The one-dimensional soft-Coulomb model of [H–Be–H]²⁺

Four electrons on a continuous line repel by w(r) = 1/√(r² + 1), in atomic units. Fixed nuclei of charges 1, 4 and 1 at x = −2.5, 0.5 and 2.5 attract each with v(x) = −1/√((x + 2.5)² + 1) − 4/√((x − 0.5)² + 1) − 1/√((x − 2.5)² + 1). E is the lowest singlet. Nuclear repulsion is not included.

Bounds, including those on v, orbital energies and Onsager's cost, are rounded outwards (lower ones down, upper ones up). Gaps and the percentage recovered come from the printed numbers.

Cutting the line at ±9 with Neumann conditions can only lower E, and v ≥ −0.707 outside. With one, two, three or four electrons out there, their repulsion dropped and the rest bounded as below, the energy is at least −9.038 − 0.707 = −9.745, −7.236 − 2 × 0.707 = −8.650, −4.014 − 3 × 0.707 = −6.135 or −4 × 0.707 = −2.828. So a lower bound for |x| < 9 holds on the whole line, up to −9.745.

At the nuclei, v(−2.5) = −1 − 4/√10 − 1/√26 = −2.461, v(0.5) = −1/√10 − 4 − 1/√5 = −4.763 and v(2.5) = −1/√26 − 4/√5 − 1 = −2.985. Inside the cuts, orbitals 1 to 5 have energies of at least −4.014, −2.918, −2.333, −1.884, −1.448. Dropping w gives E ≥ −2 × 4.014 − 2 × 2.918 = −13.864.

Onsager: w is positive definite, so the four electrons with countercharges 0.8, 2.1 and 0.9 at −2.5, 0.5 and 2.5 have energy ≥ 0, self-terms included. In place of their repulsion, v becomes −0.2/√((x + 2.5)² + 1) − 1.9/√((x − 0.5)² + 1) − 0.1/√((x − 2.5)² + 1), at a cost of ½(4 + 0.8² + 2.1² + 0.9²)w(0) + 1.89w(2) + 1.68w(3) + 0.72w(5) ≤ 6.448. The new levels inside the cuts give E ≥ −2 × 1.517 − 2 × 0.857 − 6.448 = −11.196, recovering 76% of w's effect (about 3.52).

A preliminary trial state gives E ≤ −10.33. Bazley's inequality w ≥ P[P(w + c)⁻¹P]⁻¹P − c holds for any projection P and shift c > 0. If P keeps the orbital products with energy under the cutoff −10.33 + 6c, all others stay at or above −10.33, and a finite matrix gives the bound. Projected singly, the pairs in the orbitals (1,1,2,2), even or odd under exchange, would trade means for harmonic means:
pair | number | ⟨w⟩ | 1/⟨1/(w + 0.1)⟩ − 0.1
(1,1) even | 1 | 0.806 | 0.765
(1,2) odd | 3 | 0.641 − 0.090 ≈ 0.551 | 0.510
(1,2) even | 1 | 0.641 + 0.090 ≈ 0.731 | 0.669
(2,2) even | 1 | 0.607 | 0.510
First order is about −13.864 + 0.806 + 3 × 0.551 + 0.731 + 0.607 ≈ −10.067. The cutoff −9.73 keeps 80 singlets and gives −10.355. The best trial state's main configurations in the first eight orbitals have these uncertified weights.
orbitals | energy | in that matrix's lowest state | in the best trial state
(1,1,2,2) | −2 × 4.014 − 2 × 2.918 = −13.864 | 0.6742 | 0.6695
(1,1,2,4) | −2 × 4.014 − 2.918 − 1.884 = −12.830 | 0.2115 | 0.2134
(1,1,3,3) | −2 × 4.014 − 2 × 2.333 = −12.694 | 0.0415 | 0.0414
(1,1,2,3) | −2 × 4.014 − 2.918 − 2.333 = −13.279 | 0.0405 | 0.0406
(1,2,2,3) | −4.014 − 2 × 2.918 − 2.333 = −12.183 | 0.0189 | 0.0202
(1,1,4,4) | −2 × 4.014 − 2 × 1.884 = −11.796 | 0.0060 | 0.0064
(1,1,3,5) | −2 × 4.014 − 2.333 − 1.448 = −11.809 | 0.0026 | 0.0027
all others | – | 0.0048 | 0.0058

Rayleigh–Ritz with walls at ±9 gives upper bounds, and gaps are relative to w's effect, 3.52.
c | cutoff | Neumann states | lower | upper | gap | time
0.1 | −9.73 | 80 | −10.355 | −10.337 | 0.51% | 90 ms
0.3 | −8.53 | 205 | −10.3452 | −10.3394 | 0.16% | 0.14 s
0.7 | −6.13 | 891 | −10.3412 | −10.3400 | 0.034% | 0.62 s
So −10.3412 ≤ E ≤ −10.3400. The trial state has ⟨Σw⟩ ≈ 3.16 and largest natural occupations 1.996, 1.885, 0.111, 0.007, with 0.73, 2.27 and 1.00 electrons nearest to x = −2.5, 0.5 and 2.5.

Moving the three nuclei gives:
spacings | nuclear repulsion | that plus E
2, 1 | 4w(1) + 4w(2) + w(3) = 4.9335 | [−6.5197, −6.5181]
2.5, 1.5 | 4w(1.5) + 4w(2.5) + w(4) = 3.9469 | [−6.9261, −6.9234]
3, 2 | 4w(2) + 4w(3) + w(5) = 3.24988 | [−7.0914, −7.0901]
3.5, 2.5 | 4w(2.5) + 4w(3.5) + w(6) = 2.7488 | [−7.1450, −7.1425]
4.5, 3.5 | 4w(3.5) + 4w(4.5) + w(8) = 2.0906 | [−7.1376, −7.1319]
So along this path the total has a local minimum between (3, 2) and (4.5, 3.5).